Stark shift of 4,5-dimethyloxazole at 3 kV/cm

Treat 4,5-dimethyloxazole (SMILES Cc1ncoc1C) as a rigid rotor with principal axes a, b and c, ignoring nuclear spin. Its calculated dipole (B3LYP/def2-SVPD) is 0.63 D along the a axis and 1.87 D along the b axis. With no angular momentum about the field, a state is a function of the field's direction n = (x, y, z) in the frame (a, b, c). In GHz, with its rounded rotational constants, a coupling of 0.5034 per D·kV/cm and L = −i n×∇ on the unit sphere,

H = 3.515 L_x² + 3.438 L_y² + 1.777 L_z² − 0.95x − 2.82y.

Bound its lowest eigenvalue E, and how well 3 kV/cm orients the dipole. All claims are about this model, not about experiment.

Bounds, including derived ones and any figure marked "at least", are rounded outwards (lower ones down, upper ones up), and the field term's minimum is rounded down. Gaps and percentages come from the printed bounds.

The field term alone gives E ≥ −2.97572. To use the kinetic energy, take Barta's bound E ≥ min Hψ/ψ with ψ = exp(k·n). The linear part of this local energy is (5.215k_x − 0.95)x + (5.292k_y − 2.82)y, when k_z = 0, and the rest is −3.515(n×k)_x² − 3.438(n×k)_y² − 1.777(n×k)_z². Cancelling the linear part, with k ≈ (0.182, 0.533, 0), proves E ≥ −1.113. The better choice k = (0.14, 0.42, 0) has

Hψ/ψ ≈ −0.2199x − 0.5974y − 0.3135x² + 0.209xy − 0.0348y² − 0.6874z².

Add 0.688(x² + y² + z² − 1), which is zero, and complete the squares:

0.3745(x + 0.279y − 0.2936)² + 0.624(y − 0.4295)² + 0.0005692z² − 0.8354.

Done in exact fractions, this gives E ≥ −0.836.

From above, k = (0.17, 0.5, 0) has |⟨n⟩| = coth 2|k| − 1/(2|k|) = 0.328392, with |k| = 0.528110, and energy (0.328392/0.528110)(2.6075·0.17² + 2.646·0.5² − 0.95·0.17 − 2.82·0.5). Hence E ≤ −0.5190.

For a convergent ladder, keep the spherical harmonics up to J, and within the rest replace the field term by its minimum, about −2.97572. That lowers H and leaves only shell J + 1 coupled; higher shells lie above 1.777(J + 2)(J + 3) − 2.97572. At J = 0 the coupled levels solve E = −0.95²/[3(2.239 − E)] − 2.82²/[3(2.316 − E)], the rest of shell 1 lies at 3.977, and the bound is the least of all these.

J | lower | Ritz (upper) | gap/|E| | time
0 | −0.92 | 0 | 176% | 4 ms
1 | −0.525 | −0.509 | 3.1% | 4 ms
2 | −0.521797 | −0.521727 | 0.013% | 5 ms
3 | −0.52178944 | −0.52178932 | 2.3×10⁻⁵% | 6 ms
4 | −0.52178944 | −0.52178942 | 3.8×10⁻⁶% | 5 ms

So the exponentials miss E by 60% from below and 0.53% from above, and the ladder passes them at J = 1 and J = 2. Second-order perturbation theory, −(0.95²/5.215 + 2.82²/5.292)/3 = −0.5586, is too low by at least 0.036. Harmonic libration about the field, with quanta 3.252 and 4.569, gives half their sum less 2.97572, or 0.9348, too high by at least 1.4. Taken alone, the dipole along a gives [−0.057232, −0.057231] and the dipole along b gives [−0.47094, −0.47093]; their sum is too low by at least 0.0063.

E is concave in the field, and its slope against the relative field is −√(0.95² + 2.82²)⟨cos⟩, for the angle between dipole and field. At 2.97 and 3.03 kV/cm it is at least −0.512028 and −0.531627, against at most −0.521789 midway. So (−0.512028 + 0.521789)/0.01 ≤ √(0.95² + 2.82²)⟨cos⟩ ≤ (−0.521789 + 0.531627)/0.01, and for 4,5-dimethyloxazole ⟨cos⟩ lies in [0.3280, 0.3307]. The last Ritz state has ⟨n⟩ = (0.106, 0.312, 0), uncertified, for a dipole along (0.319, 0.948, 0). The next eigenvalue of this H, 5.215 above E without a field, lies in [5.023918, 5.023919] by the last row's matrices, which is 5.54570 to 5.54571 above it.

Gaps and ratios use the printed bounds unless stated. Intermediate decimals and uncertified values are each rounded from full precision, but the libration estimate uses the printed ones. The comparisons with E use the table's best bounds, which are tighter than the worked exponentials'.